The third electron miniband of a CdTe/CdMgTe superlattice with four layers in 12.5 nm

At zero in-plane momentum, an electron's envelope u(z) has H = −(d/dz) p (d/dz) + V, with p = (38.1/m) meV nm² for a relative mass m. These model layers repeat without end:

layer | material | d (nm) | V (meV) | m
1 | Cd0.7Mg0.3Te | 1 | 360 | 0.12
2 | CdTe | 6 | 0 | 0.1
3 | Cd0.7Mg0.3Te | 1.5 | 360 | 0.12
4 | CdTe | 4 | 0 | 0.1

Enclose miniband 3 for all Bloch vectors, in meV.

All bounds are rounded outwards (lower ones down, upper ones up). Widths, gaps and percentages come from the printed bounds.

A free (Neumann) cut lets u jump, so it can only lower the levels. A hard (Dirichlet) one forces u = 0, and can only raise them. Neither leaves any dependence on the Bloch vector. Cutting all four interfaces leaves boxes with levels V + p(jπ/d)², from j = 0 if free and j = 1 if hard. Here p ≈ 317.50, 381.00, 317.50, 381.00 and pπ²/d² ≈ 3133.6, 104.45, 1392.7, 235.02. Rounded outwards, the free levels start 0, 0, 104, 235 and the hard ones 105, 236, 418, 941.

Cutting through the middles of layers 1 and 3 leaves two wells.

between layers | lowest free levels ≥ | lowest hard levels ≤
1 and 3 | 38.8, 166.7, 400.4 | 70.7, 283.5, 639.6
3 and 1 | 62.5, 280.5 | 134.4, 540.2

Sorted, these put miniband 3 in [166.7, 283.5] and miniband 4 above 280.5, which doesn't separate them.

Each level is certified by a count. A layer's solution with end values u and w gives ⟨H − E⟩ = a(u² + w²) − 2buw, where q = √(|E − V|/p), a = pq cot qd and b = pq/sin qd (hyperbolic if E < V). Adding these forms gives an exact Schur complement, a cyclic matrix in which neighbouring interfaces couple by −b (the last by +b if u is antiperiodic). So the levels below E number Σ ⌊qd/π⌋, over layers with E > V, plus that matrix's negative pivots (Wittrick–Williams).

By Floquet theory the bottom of miniband 3 is the third periodic level. At E = 196.3, with p and q unrounded in the later columns:

layer | E − V | q | qd | a | b
1 | −163.7 | 0.7180 | 0.718 | 370.28 | 291.77
2 | 196.3 | 0.7178 | 4.307 | 117.45 | −297.63
3 | −163.7 | 0.7180 | 1.077 | 287.81 | 175.68
4 | 196.3 | 0.7178 | 2.871 | −986.49 | 1023.70

From the interface before layer 1, the diagonal is −616.21, 487.73, 405.26, −698.68 and the corner entry −1023.70. These rounded entries have pivots −616, 626, 264, 1.0, of the same signs as the exact ones, so the count is 1 + 1 = 2 and the bottom is above 196.3.

The top of miniband 3 is the third antiperiodic level. At E = 236.1:

layer | E − V | q | qd | a | b
1 | −123.9 | 0.6247 | 0.625 | 357.76 | 297.75
2 | 236.1 | 0.7872 | 4.723 | −3.24 | −299.94
3 | −123.9 | 0.6247 | 0.937 | 270.27 | 183.60
4 | 236.1 | 0.7872 | 3.149 | 41595.27 | −41596.35

From the interface before layer 1, the diagonal is 41953.03, 354.52, 267.03, 41865.54 and the corner entry −41596.35. These rounded entries have pivots 41953, 352, 11.7, −14.3, of the same signs as the exact ones, so the count is 2 + 1 = 3 and the top is below 236.1.

Bisecting on the same count gives the levels for each choice of cut:

cut at | bottom ≥ | top ≤ | excess over the last row's width | time
every interface | 104 | 418 | 691% | –
every barrier | 166.7 | 283.5 | 194% | 0.2 s
middle of layer 1 only | 184.1 | 252.1 | 71% | 40 ms on average
middle of layer 2 only | 106 | 237 | 230% | –
middle of layer 3 only | 191.4 | 242.5 | 29% | –
middle of layer 4 only | 105 | 332 | 472% | –
no cut | 196.35 | 236.06 | – | 32 ms

The free cut in layer 1 loses about 12 at the bottom. Adding γu² just after it and subtracting γu² just before it changes nothing in the uncut crystal, but makes the bound 193.09 at γ = 76, 196.35 at γ = 150 and 179.79 at γ = 300 meV nm. These γ are chosen from the uncut crystal's edge state, as about half, once and twice its p(du/dz)/u ≈ 151 there.

With no cut, the bottom is also at most 196.36 and the top at least 236.05, so the width lies in [39.69, 39.71]. Miniband 2 ends in [105.35, 105.36], so the gap below lies in [90.99, 91.01]. Miniband 4 starts in [332.49, 332.50], so the gap above lies in [96.43, 96.45].